Which parts of the repulsion open the window

Example 1: phosphine, in 6-31G*

Phosphine (H₃P, SMILES P). Its nuclei are fixed at these points, in Å:
P 0 0.128 0
H2 −0.577 −0.64 −1
H3 −0.577 −0.64 1
H4 1.155 −0.64 0
We keep 8 electrons in 19 localized RHF/6-31G* orbitals, and freeze 10 core electrons. Filled in Hartree–Fock: 1 = sp(P), 2 = σ(P–H2), 3 = σ(P–H3), 4 = σ(P–H4). Empty: 5 = σ*(P–H2), 6 = σ*(P–H3), 7 = σ*(P–H4). Outer (empty, and beyond the valence shells): 8–16 = s, px, py, pz, dxy, dyz, dz², dxz, dx²−y² on P; 17 = s on H2; 18 = s on H3; 19 = s on H4.

H is the Hamiltonian in these orbitals, defined by its integrals rounded to doubles, and E₀ is its lowest singlet energy, in this finite basis and not the continuum. Energies are in millihartree, measured from the Hartree–Fock energy, rounded to −342.44528 hartree. Hartree–Fock means the solution that our iterations reach, which need not be the lowest. Bounds are proved, rounding errors included, and other numbers are only computed. The bounds are rounded outwards, and the windows between them come from the printed numbers. A solve can stop short of its optimum, usually by under 0.1 millihartree, so two solves of the same program can differ slightly.

A lower bound L comes from a semidefinite program that writes H − L as a sum of squares, plus terms that vanish at this electron number and spin. The P, Q and G conditions supply the squares O†O in which O is a sum of terms a_p a_q (P), of terms a†_p a†_q (Q), or of terms a†_p a_q and a constant (G). The T2′ condition supplies (C + u)†(C + u) + (C + v)(C + v)†, whose three-body parts cancel. Here C is a sum of cubic terms a†_p a_q a_r, and u and v are sums of single annihilators. The T1 condition supplies C†C + CC† with C a sum of terms a_p a_q a_r. For a singlet, T1 and T2′ each split by the spin of C, into a doublet and a quartet part. The quartet part of T2′ has no u or v, so it is plain T2. The dual program minimizes the energy over one- and two-electron density matrices that give the vanishing terms a zero mean and no allowed square a negative one. No real state need have these relaxed density matrices. A square's mean is a quadratic form in its coefficients, so each condition says that this form's matrix has no negative eigenvalue. To write it, we normal-order the terms with respect to Hartree–Fock, and count distinct products of spin-orbital operators as orthonormal.

In the tables of lower bounds, each row adds its own conditions to P, Q and G. T2′ there means its doublet part. Some rows restrict the index triples pqr of C, but not u and v. Occupied means filled in Hartree–Fock, and outer orbitals are the empty ones beyond the valence shells. Before the bound comes the lowest eigenvalue of the added matrix at the relaxed density matrices of P, Q and G (in the last row, of T1 and the T2 quartet at those of T2′), in thousandths. A negative eigenvalue is a violation, and any above −0.05 is shown as 0. Upper bounds come from selected-CI trial states of up to about a million determinants. For each state we try two or more choices of orbitals and starting point, suggested by a rough solve with the whole T2′ doublet, and keep the most promising. The number in brackets after each upper bound is the state's second-order perturbation correction, which estimates how far the bound is from the truth, unless the search has missed a lower state. Where a second-order correction has too many terms to sum, we estimate it from a random sample of them.

Write H as its Hartree–Fock energy plus F + V, where F is the Fock operator and V the repulsion, both normal-ordered with respect to Hartree–Fock. Without V the lower bound would be exact: the orbital energies have a gap of 559, and for any chemical potential μ in that gap, F − μ(N̂ − N) is a sum of squares, where N̂ counts the electrons and N is their number. To see what makes it inexact we now alter H, and let E₀ be the lowest singlet energy of each altered Hamiltonian.

First we raise the energy of every empty orbital in F by δ, which weakens the correlation. Let E₂ be the second-order (MP2) energy. From the second table on, the exponent is the power of E₂ that the window follows since the table before, wherever both windows exceed 0.02.

At δ = 2000, E₂ = −38.1 and E₀ ≤ −41.207 (0.00).
conditions | T2′ triples | lowest eigenvalue | E₀ ≥ | window
P, Q and G alone | 0 | – | −50.063 | 8.856
T1 | – | −0.8 | −47.940 | 6.733
T2′ with at least two indices occupied | 784 | −0.8 | −42.371 | 1.164
T2′ in full | 6859 | −2.2 | −41.227 | 0.020
T2′, T1 and the T2 quartet | – | 0 | −41.227 | 0.020

At δ = 500, E₂ = −71.4 and E₀ ≤ −83.431 (−0.01).
conditions | T2′ triples | lowest eigenvalue | E₀ ≥ | window | exponent
P, Q and G alone | 0 | – | −102.178 | 18.747 | 1.2
T1 | – | −3.4 | −97.810 | 14.379 | 1.2
T2′ with at least two indices occupied | 784 | −3.4 | −89.130 | 5.699 | 2.5
T2′ in full | 6859 | −9.2 | −83.605 | 0.174 | –
T2′, T1 and the T2 quartet | – | 0 | −83.605 | 0.174 | –

At δ = 200, E₂ = −87.1 and E₀ ≤ −106.267 (−0.01).
conditions | T2′ triples | lowest eigenvalue | E₀ ≥ | window | exponent
P, Q and G alone | 0 | – | −130.948 | 24.681 | 1.4
T1 | – | −5.7 | −125.517 | 19.250 | 1.5
T2′ with at least two indices occupied | 784 | −5.7 | −116.131 | 9.864 | 2.8
T2′ in full | 6859 | −15.0 | −106.644 | 0.377 | 3.9
T2′, T1 and the T2 quartet | – | 0 | −106.644 | 0.377 | 3.9

At δ = 0, E₂ = −102.6 and E₀ ≤ −131.557 (−0.04).
conditions | T2′ triples | lowest eigenvalue | E₀ ≥ | window | exponent
P, Q and G alone | 0 | – | −163.623 | 32.066 | 1.6
T1 | – | −9.6 | −157.138 | 25.581 | 1.7
T2′ with at least two indices occupied | 784 | −9.4 | −147.726 | 16.169 | 3.0
T2′ in full | 6859 | −23.0 | −132.364 | 0.807 | 4.6
T2′, T1 and the T2 quartet | – | 0 | −132.364 | 0.807 | 4.6

At δ = −200, E₂ = −125.7 and E₀ ≤ −180.687 (−0.17).
conditions | T2′ triples | lowest eigenvalue | E₀ ≥ | window | exponent
P, Q and G alone | 0 | – | −231.519 | 50.832 | 2.3
T1 | – | −23.0 | −222.632 | 41.945 | 2.4
T2′ with at least two indices occupied | 784 | −22.9 | −216.232 | 35.545 | 3.9
T2′ in full | 6859 | −48.7 | −183.699 | 3.012 | 6.5
T2′, T1 and the T2 quartet | – | −0.1 | −183.698 | 3.011 | 6.5

Now we go back to the true F and V, but keep only some classes of V's terms. The class (pq|rs) holds the terms that move one electron from q to p and another from s to r, and their adjoints, where f is a filled orbital and e an empty one.
- (fe|fe): double excitations.
- (fe|ef): exchange between a hole and a particle.
- (ff|ee): attraction between a hole and a particle.
- (ff|ff): scattering of two holes.
- (ee|ee): scattering of two particles.
- (ff|fe): a hole making a particle–hole pair.
- (ee|fe): a particle making a particle–hole pair.
We start from all of them. Each round tries removing each class but the double excitations, and keeps the removal that leaves the narrowest T2′ window. We never keep the attraction without both kinds of scattering, which balance it. Before each result we give the first-order change in energy, from the previous trial state. The count of electrons is for the new trial state.

Round 1.
removed | first-order change | electrons in empty orbitals | E₀ ≤ | with P, Q and G, ≥ | window | lowest T2′ eigenvalue | with T2′, ≥ | window
(fe|ef) | −32.8 | 0.313 | −179.63 (−0.14) | −237.79 | 58.16 | −45.0 | −181.80 | 2.17
(ff|ee) | 164.9 | 0.032 | −61.61 (0.00) | −64.15 | 2.54 | −1.3 | −61.89 | 0.28
(ff|ff) and (ff|ee) | 122.7 | 0.043 | −70.53 (0.00) | −75.90 | 5.37 | −2.4 | −70.80 | 0.27
(ee|ee) and (ff|ee) | 116.8 | 0.045 | −72.79 (0.00) | −79.22 | 6.43 | −2.7 | −73.08 | 0.29
(ff|fe) | 1.7 | 0.176 | −136.13 (−0.06) | −180.95 | 44.82 | −33.1 | −137.92 | 1.79
(ee|fe) | 7.2 | 0.170 | −133.22 (−0.03) | −178.79 | 45.57 | −32.3 | −134.89 | 1.67
We remove (ff|ff) and (ff|ee).

Round 2.
removed | first-order change | electrons in empty orbitals | E₀ ≤ | with P, Q and G, ≥ | window | lowest T2′ eigenvalue | with T2′, ≥ | window
(fe|ef) | −9.4 | 0.058 | −81.98 (0.00) | −88.67 | 6.69 | −3.1 | −82.41 | 0.43
(ee|ee) | −12.4 | 0.064 | −86.06 (−0.01) | −103.44 | 17.38 | −9.1 | −86.22 | 0.16
(ff|fe) | 0.1 | 0.044 | −71.42 (0.00) | −77.17 | 5.75 | −2.4 | −71.66 | 0.24
(ee|fe) | 1.3 | 0.043 | −70.83 (0.00) | −76.67 | 5.84 | −2.4 | −71.08 | 0.25
We remove (ee|ee).

Round 3.
removed | first-order change | electrons in empty orbitals | E₀ ≤ | with P, Q and G, ≥ | window | lowest T2′ eigenvalue | with T2′, ≥ | window
(fe|ef) | −13.6 | 0.093 | −103.08 (−0.01) | −126.94 | 23.86 | −12.9 | −103.23 | 0.15
(ff|fe) | 0.3 | 0.067 | −87.52 (−0.01) | −106.82 | 19.30 | −9.6 | −87.71 | 0.19
(ee|fe) | 2.3 | 0.065 | −86.46 (0.00) | −105.02 | 18.56 | −9.4 | −86.65 | 0.19
We remove (fe|ef).

Last, we sort V's terms by how local they are. Put each empty orbital with the filled orbital that it has the largest exchange integral with. That gives the domains {1, 8, 10, 12–14, 16}, {2, 5, 11, 17}, {3, 6, 18} and {4, 7, 9, 15, 19}, each with one pair of electrons. We keep all of F. The only terms that the last row lacks are those that transfer two electrons between domains.
terms kept | first-order change | electrons in empty orbitals | E₀ ≤ | with P, Q and G, ≥ | window | lowest T2′ eigenvalue | with T2′, ≥ | window
all four indices in one domain | – | 0.073 | −55.18 (0.00) | −55.68 | 0.50 | −4.2 | −55.20 | 0.02
also those that leave each electron in its own domain | −0.4 | 0.085 | −65.48 (0.00) | −68.46 | 2.98 | −13.7 | −65.55 | 0.07
also those that swap electrons between two domains | 1.1 | 0.094 | −69.21 (0.00) | −76.33 | 7.12 | −5.5 | −69.31 | 0.10
also those that transfer one electron in all | 2.5 | 0.135 | −107.33 (−0.01) | −137.80 | 30.47 | −21.1 | −108.07 | 0.74

Example 2: phosphine with its P–H2, P–H3 and P–H4 bonds stretched to 1.65 Å, in 6-31G

The definitions and methods carry over from above, with every symbol now referring to this example.

Phosphine (H₃P, SMILES P), with its P–H2, P–H3 and P–H4 bonds stretched from 1.39 to 1.65 Å. Its nuclei are fixed at these points, in Å:
P 0 0.152 0
H2 −0.687 −0.762 −1.19
H3 −0.687 −0.762 1.19
H4 1.374 −0.762 0
We keep 8 electrons in 14 localized RHF/6-31G orbitals, and freeze 10 core electrons. Filled in Hartree–Fock: 1 = sp(P), 2 = σ(P–H2), 3 = σ(P–H3), 4 = σ(P–H4). Empty: 5 = σ*(P–H2), 6 = σ*(P–H3), 7 = σ*(P–H4). Outer (empty, and beyond the valence shells): 8–11 = s, px, py, pz on P; 12 = s on H2; 13 = s on H3; 14 = s on H4.

Energies are in millihartree, measured from the Hartree–Fock energy, rounded to −342.35569 hartree.

In the tables of lower bounds, each row adds its own conditions to P, Q and G. Before the bound comes the lowest eigenvalue of the added matrix at the relaxed density matrices of P, Q and G, in thousandths.

Write H as its Hartree–Fock energy plus F + V, where F is the Fock operator and V the repulsion, both normal-ordered with respect to Hartree–Fock. Without V the lower bound would be exact: the orbital energies have a gap of 516, and for any chemical potential μ in that gap, F − μ(N̂ − N) is a sum of squares, where N̂ counts the electrons and N is their number.

First we raise the energy of every empty orbital in F by δ, which weakens the correlation.

At δ = 1500, E₂ = −27.5 and E₀ ≤ −30.207 (0.00).
conditions | T2′ triples | lowest eigenvalue | E₀ ≥ | window
P, Q and G alone | 0 | – | −35.050 | 4.843
T1 | – | −0.8 | −32.579 | 2.372
T2 quartet | – | −0.6 | −31.604 | 1.397
T2′ with a repeated index | 560 | −0.8 | −33.493 | 3.286
T2′ in full | 2744 | −1.9 | −30.217 | 0.010

At δ = 500, E₂ = −46.8 and E₀ ≤ −55.790 (0.00).
conditions | T2′ triples | lowest eigenvalue | E₀ ≥ | window | exponent
P, Q and G alone | 0 | – | −65.187 | 9.397 | 1.2
T1 | – | −2.7 | −60.359 | 4.569 | 1.2
T2 quartet | – | −2.3 | −59.105 | 3.315 | 1.6
T2′ with a repeated index | 560 | −2.5 | −62.408 | 6.618 | 1.3
T2′ in full | 2744 | −6.3 | −55.846 | 0.056 | –

At δ = 200, E₂ = −59.8 and E₀ ≤ −76.329 (0.00).
conditions | T2′ triples | lowest eigenvalue | E₀ ≥ | window | exponent
P, Q and G alone | 0 | – | −89.578 | 13.249 | 1.4
T1 | – | −5.0 | −82.999 | 6.670 | 1.5
T2 quartet | – | −4.2 | −81.784 | 5.455 | 2.0
T2′ with a repeated index | 560 | −4.4 | −86.004 | 9.675 | 1.5
T2′ in full | 2744 | −11.3 | −76.481 | 0.152 | 4.1

At δ = 0, E₂ = −74.1 and E₀ ≤ −103.851 (0.00).
conditions | T2′ triples | lowest eigenvalue | E₀ ≥ | window | exponent
P, Q and G alone | 0 | – | −122.481 | 18.630 | 1.6
T1 | – | −10.0 | −113.986 | 10.135 | 2.0
T2 quartet | – | −8.0 | −113.074 | 9.223 | 2.4
T2′ with a repeated index | 560 | −7.7 | −118.132 | 14.281 | 1.8
T2′ in full | 2744 | −20.5 | −104.268 | 0.417 | 4.7

At δ = −200, E₂ = −98.9 and E₀ ≤ −184.917 (0.00).
conditions | T2′ triples | lowest eigenvalue | E₀ ≥ | window | exponent
P, Q and G alone | 0 | – | −223.665 | 38.748 | 2.5
T1 | – | −46.3 | −209.142 | 24.225 | 3.0
T2 quartet | – | −39.5 | −210.503 | 25.586 | 3.5
T2′ with a repeated index | 560 | −28.9 | −216.862 | 31.945 | 2.8
T2′ in full | 2744 | −85.9 | −188.449 | 3.532 | 7.4

Now we go back to the true F and V, but keep only some classes of V's terms.
We start from all of them.

Round 1.
removed | first-order change | electrons in empty orbitals | E₀ ≤ | with P, Q and G, ≥ | window | lowest T2′ eigenvalue | with T2′, ≥ | window
(fe|ef) | −33.8 | 0.490 | −162.24 (0.00) | −205.07 | 42.83 | −63.4 | −163.69 | 1.45
(ff|ee) | 184.1 | 0.026 | −40.95 (0.00) | −41.80 | 0.85 | −0.7 | −41.10 | 0.15
(ff|ff) and (ff|ee) | 135.4 | 0.037 | −48.06 (0.00) | −50.57 | 2.51 | −1.8 | −48.23 | 0.17
(ee|ee) and (ff|ee) | 132.8 | 0.038 | −49.08 (0.00) | −51.47 | 2.39 | −1.6 | −49.25 | 0.17
(ff|fe) | 0.5 | 0.231 | −109.57 (0.00) | −141.36 | 31.79 | −46.5 | −110.65 | 1.08
(ee|fe) | 5.0 | 0.222 | −107.08 (0.00) | −141.67 | 34.59 | −47.2 | −108.20 | 1.12
We remove (ff|ee).

Round 2.
removed | first-order change | electrons in empty orbitals | E₀ ≤ | with P, Q and G, ≥ | window | lowest T2′ eigenvalue | with T2′, ≥ | window
(fe|ef) | −5.4 | 0.036 | −47.57 (0.00) | −48.65 | 1.08 | −0.8 | −47.80 | 0.23
(ff|ff) | −5.9 | 0.037 | −48.06 (0.00) | −50.57 | 2.51 | −1.8 | −48.23 | 0.17
(ee|ee) | −6.7 | 0.038 | −49.08 (0.00) | −51.47 | 2.39 | −1.6 | −49.25 | 0.17
(ff|fe) | 0.0 | 0.027 | −41.40 (0.00) | −42.37 | 0.97 | −0.8 | −41.53 | 0.13
(ee|fe) | 0.4 | 0.027 | −41.18 (0.00) | −42.22 | 1.04 | −0.8 | −41.32 | 0.14
We remove (ff|fe).

Round 3.
removed | first-order change | electrons in empty orbitals | E₀ ≤ | with P, Q and G, ≥ | window | lowest T2′ eigenvalue | with T2′, ≥ | window
(fe|ef) | −5.6 | 0.037 | −48.35 (0.00) | −49.66 | 1.31 | −0.9 | −48.57 | 0.22
(ff|ff) | −6.1 | 0.038 | −48.70 (0.00) | −51.49 | 2.79 | −1.8 | −48.85 | 0.15
(ee|ee) | −6.8 | 0.039 | −49.77 (0.00) | −52.51 | 2.74 | −1.6 | −49.93 | 0.16
(ee|fe) | 1.4 | 0.026 | −40.74 (0.00) | −41.50 | 0.76 | −0.7 | −40.86 | 0.12
We remove (ee|fe).

Round 4.
removed | first-order change | electrons in empty orbitals | E₀ ≤ | with P, Q and G, ≥ | window | lowest T2′ eigenvalue | with T2′, ≥ | window
(fe|ef) | −5.3 | 0.035 | −47.26 (0.00) | −48.19 | 0.93 | −0.8 | −47.44 | 0.18
(ff|ff) | −5.8 | 0.036 | −47.74 (0.00) | −50.12 | 2.38 | −1.8 | −47.87 | 0.13
(ee|ee) | −6.6 | 0.037 | −48.74 (0.00) | −50.99 | 2.25 | −1.6 | −48.86 | 0.12
We remove (ee|ee).

Last, we sort V's terms by how local they are. Put each empty orbital with the filled orbital that it has the largest exchange integral with. That gives the domains {1, 8, 10}, {2, 5, 11, 12}, {3, 6, 13} and {4, 7, 9, 14}, each with one pair of electrons.
terms kept | first-order change | electrons in empty orbitals | E₀ ≤ | with P, Q and G, ≥ | window | lowest T2′ eigenvalue | with T2′, ≥ | window
all four indices in one domain | – | 0.142 | −70.91 (0.00) | −71.27 | 0.36 | −2.7 | −70.93 | 0.02
also those that leave each electron in its own domain | −0.5 | 0.155 | −82.20 (0.00) | −84.08 | 1.88 | −26.1 | −82.27 | 0.07
also those that swap electrons between two domains | 1.7 | 0.165 | −83.37 (0.00) | −88.28 | 4.91 | −9.9 | −83.47 | 0.10
also those that transfer one electron in all | −0.7 | 0.183 | −94.99 (0.00) | −106.35 | 11.36 | −15.1 | −95.28 | 0.29

Example 3: the phosphonium ion, in 6-31G

The definitions and methods carry over from above, with every symbol now referring to this example.

The phosphonium ion (H₄P⁺, SMILES [PH4+]). Its nuclei are fixed at these points, in Å:
P 0 0 0
H2 0.794 0.794 −0.794
H3 −0.794 0.794 0.794
H4 −0.794 −0.794 −0.794
H5 0.794 −0.794 0.794
We keep 8 electrons in 16 localized RHF/6-31G orbitals, and freeze 10 core electrons. Filled in Hartree–Fock: 1 = σ(P–H2), 2 = σ(P–H3), 3 = σ(P–H4), 4 = σ(P–H5). Empty: 5 = σ*(P–H2), 6 = σ*(P–H3), 7 = σ*(P–H4), 8 = σ*(P–H5). Outer (empty, and beyond the valence shells): 9–12 = s, px, py, pz on P; 13 = s on H2; 14 = s on H3; 15 = s on H4; 16 = s on H5.

Energies are in millihartree, measured from the Hartree–Fock energy, rounded to −342.69593 hartree.

We use the doublet part of T2′, in which C has spin ½ and is a sum of terms E_pq a_r, where E_pq = a†_p↑ a_q↑ + a†_p↓ a_q↓.

In the tables of lower bounds, each row adds its own conditions to P, Q and G. Before the bound comes the lowest eigenvalue of the added matrix at the relaxed density matrices of P, Q and G, in thousandths.

Write H as its Hartree–Fock energy plus F + V, where F is the Fock operator and V the repulsion, both normal-ordered with respect to Hartree–Fock. Without V the lower bound would be exact: the orbital energies have a gap of 775, and for any chemical potential μ in that gap, F − μ(N̂ − N) is a sum of squares, where N̂ counts the electrons and N is their number.

First we raise the energy of every empty orbital in F by δ, which weakens the correlation.

At δ = 3000, E₂ = −18.6 and E₀ ≤ −20.055 (0.00).
conditions | T2′ triples | lowest eigenvalue | E₀ ≥ | window
P, Q and G alone | 0 | – | −24.113 | 4.058
T2′ with no outer index | 512 | −0.8 | −21.845 | 1.790
T2′ in full | 4096 | −1.2 | −20.061 | 0.006

At δ = 600, E₂ = −43.3 and E₀ ≤ −52.001 (0.00).
conditions | T2′ triples | lowest eigenvalue | E₀ ≥ | window | exponent
P, Q and G alone | 0 | – | −63.268 | 11.267 | 1.2
T2′ with no outer index | 512 | −6.9 | −56.709 | 4.708 | 1.1
T2′ in full | 4096 | −8.5 | −52.055 | 0.054 | –

At δ = 150, E₂ = −58.2 and E₀ ≤ −75.759 (0.00).
conditions | T2′ triples | lowest eigenvalue | E₀ ≥ | window | exponent
P, Q and G alone | 0 | – | −92.929 | 17.170 | 1.4
T2′ with no outer index | 512 | −15.6 | −82.996 | 7.237 | 1.5
T2′ in full | 4096 | −18.4 | −75.945 | 0.186 | 4.2

At δ = 0, E₂ = −66.0 and E₀ ≤ −90.148 (0.00).
conditions | T2′ triples | lowest eigenvalue | E₀ ≥ | window | exponent
P, Q and G alone | 0 | – | −111.029 | 20.881 | 1.6
T2′ with no outer index | 512 | −22.2 | −99.123 | 8.975 | 1.7
T2′ in full | 4096 | −25.8 | −90.487 | 0.339 | 4.8

At δ = −200, E₂ = −80.7 and E₀ ≤ −123.552 (0.00).
conditions | T2′ triples | lowest eigenvalue | E₀ ≥ | window | exponent
P, Q and G alone | 0 | – | −153.358 | 29.806 | 1.8
T2′ with no outer index | 512 | −37.5 | −137.202 | 13.650 | 2.1
T2′ in full | 4096 | −43.4 | −124.595 | 1.043 | 5.6

Now we go back to the true F and V, but keep only some classes of V's terms.
We start from all of them.

Round 1.
removed | first-order change | electrons in empty orbitals | E₀ ≤ | with P, Q and G, ≥ | window | lowest T2′ eigenvalue | with T2′, ≥ | window
(fe|ef) | −20.3 | 0.205 | −118.66 (0.00) | −154.06 | 35.40 | −51.0 | −119.26 | 0.60
(ff|ee) | 123.5 | 0.021 | −39.87 (0.00) | −40.91 | 1.04 | −0.8 | −39.99 | 0.12
(ff|ff) and (ff|ee) | 91.5 | 0.029 | −46.30 (0.00) | −49.31 | 3.01 | −1.8 | −46.42 | 0.12
(ee|ee) and (ff|ee) | 89.4 | 0.029 | −47.10 (0.00) | −49.82 | 2.72 | −1.7 | −47.24 | 0.14
(ff|fe) | 0.9 | 0.127 | −92.93 (0.00) | −119.98 | 27.05 | −26.2 | −93.53 | 0.60
(ee|fe) | 1.7 | 0.127 | −92.50 (0.00) | −121.55 | 29.05 | −28.4 | −93.12 | 0.62
We remove (ff|ee).

Round 2.
removed | first-order change | electrons in empty orbitals | E₀ ≤ | with P, Q and G, ≥ | window | lowest T2′ eigenvalue | with T2′, ≥ | window
(fe|ef) | −4.1 | 0.027 | −44.60 (0.00) | −45.81 | 1.21 | −0.9 | −44.77 | 0.17
(ff|ff) | −5.4 | 0.029 | −46.30 (0.00) | −49.31 | 3.01 | −1.8 | −46.42 | 0.12
(ee|ee) | −6.0 | 0.029 | −47.10 (0.00) | −49.82 | 2.72 | −1.7 | −47.24 | 0.14
(ff|fe) | 0.1 | 0.022 | −40.12 (0.00) | −41.28 | 1.16 | −0.8 | −40.24 | 0.12
(ee|fe) | 0.2 | 0.022 | −40.09 (0.00) | −41.30 | 1.21 | −0.8 | −40.20 | 0.11
We remove (ee|fe).

Round 3.
removed | first-order change | electrons in empty orbitals | E₀ ≤ | with P, Q and G, ≥ | window | lowest T2′ eigenvalue | with T2′, ≥ | window
(fe|ef) | −4.2 | 0.027 | −44.95 (0.00) | −46.43 | 1.48 | −0.8 | −45.12 | 0.17
(ff|ff) | −5.5 | 0.030 | −46.63 (0.00) | −49.97 | 3.34 | −1.8 | −46.74 | 0.11
(ee|ee) | −6.1 | 0.030 | −47.42 (0.00) | −50.47 | 3.05 | −1.7 | −47.54 | 0.12
(ff|fe) | 0.7 | 0.021 | −39.73 (0.00) | −40.71 | 0.98 | −0.8 | −39.82 | 0.09
We remove (ff|fe).

Last, we sort V's terms by how local they are. Put each empty orbital with the filled orbital that it has the largest exchange integral with. That gives the domains {1, 5, 9–13}, {2, 6, 14}, {3, 7, 15} and {4, 8, 16}, each with one pair of electrons.
terms kept | first-order change | electrons in empty orbitals | E₀ ≤ | with P, Q and G, ≥ | window | lowest T2′ eigenvalue | with T2′, ≥ | window
all four indices in one domain | – | 0.083 | −63.07 (0.00) | −63.32 | 0.25 | −2.2 | −63.08 | 0.01
also those that leave each electron in its own domain | −0.3 | 0.089 | −68.43 (0.00) | −69.68 | 1.25 | −18.8 | −68.46 | 0.03
also those that swap electrons between two domains | 1.8 | 0.098 | −70.63 (0.00) | −74.90 | 4.27 | −4.7 | −70.67 | 0.04
also those that transfer one electron in all | 1.6 | 0.111 | −83.78 (0.00) | −95.01 | 11.23 | −10.7 | −83.97 | 0.19